Ranking four arrangements of B₃¹³⁺ at R = 1 bohr

Two electrons move in the continuum around fixed charges Z = 5, 5 and 5. In atomic units Ĥ is the sum of h = −∇²/2 − ΣZ/r for each electron and the Coulomb energies among the electrons and among the centres. With R = 1, the shapes are:
(a) B(1), B(2) and B(3) lie on a line in that order, with spacing R (D∞h)
(b) B(1) and B(3) are each a distance R from B(2), at an angle of 90° (C2v, in the yz plane)
(c) B(1) and B(3) are each a distance R from B(2), at an angle of 120° (C2v, in the yz plane)
(d) B(1), B(2) and B(3) form an equilateral triangle of side R (D3h)
How are their lowest singlets and triplets ordered?

Bounds are rounded outwards (lower ones down, upper ones up). Widths come from the printed bounds.

Each shape's own Coulomb energy, and certified bounds on its lowest one-electron levels, are:

shape | centres' energy | lower bounds on the levels of h
(a) | 2·25/1 + 25/2 = 62.5 | 1σg −22.651, 1σu −20.152, 2σg −19.796
(b) | 2·25/1 + 25/1.4142 ≈ 67.678 | 1a₁ −22.984, 1b₂ −21.101, 2a₁ −20.838
(c) | 2·25/1 + 25/1.732 ≈ 64.434 | 1a₁ −22.790, 1b₂ −20.533, 2a₁ −20.192
(d) | 3·25/1 = 75 | 1a₁′ −23.873, 1e′ −21.981, 1a₂″ −13.343

The electrons' repulsion is positive, so filling those levels gives a lower bound, called bare. Bazley's bound restores part of the repulsion, by the Cauchy–Schwarz inequality 1/r₁₂ ≥ (Q r₁₂ Q)⁻¹ on a set Q of orbital pairs. Correlated Gaussians give the upper bound. If that lies below Bazley's bound ρ on the next level of the same symmetry (or a later one, if several are treated together), their residual, weighted by the inverse kinetic energy, gives a third lower bound (Temple and Lehmann). The lowest singlet has no node and so is totally symmetric, while for other spins the lower bounds are taken over every symmetry and Gaussians are tried in the likeliest. The leading configurations' weights are uncertified. Energies below include the centres' own, unrounded. Each enclosure's width is divided by the difference between the table's highest and lowest upper bounds, and braces group overlapping enclosures.

singlet | lowest found | bare | Bazley | best enclosure | width
(a) | ¹Σg⁺ (1σg)² 85% | 17.198 | 19.485 | [19.635585, 19.635906] | 0.0035%
(b) | ¹A₁ (1a₁)² 84% | 21.709 | 23.567 | [23.699203, 23.700055] | 0.0093%
(c) | ¹A₁ (1a₁)² 83% | 18.853 | 21.003 | [21.180878, 21.181461] | 0.0063%
(d) | ¹A₁′ (1a₁′)² 96% | 27.254 | 28.780 | [28.844980, 28.845150] | 0.0018%

So (a) < (c) < (b) < (d), with (a) the lowest of these by at least 1.544972. Of 6 comparisons with the upper bounds, the bare bounds settle 5, Bazley's 6 and the best 6. Without the centres' energy the order is (d) < (b) < (c) < (a).

triplet | lowest found | bare | Bazley | best enclosure | width
(a) | ³Σu⁺ 1σg 1σu over 99% | 19.697 | 20.671 | [20.684132, 20.684353] | 0.0023%
(b) | ³B₂ 1a₁ 1b₂ over 99% | 23.592 | 24.575 | [24.655811, 24.656240] | 0.0045%
(c) | ³B₂ 1a₁ 1b₂ over 99% | 21.110 | 22.089 | [22.157237, 22.157643] | 0.0042%
(d) | ³E′ 1a₁′ 1e′ over 99% | 29.146 | 30.223 | [30.2503346, 30.2503645] | 0.00031%

So (a) < (c) < (b) < (d), with (a) the lowest of these by at least 1.472884. Of 6 comparisons with the upper bounds, the bare bounds settle 6, Bazley's 6 and the best 6. Without the centres' energy the order is (d) < (b) < (c) < (a).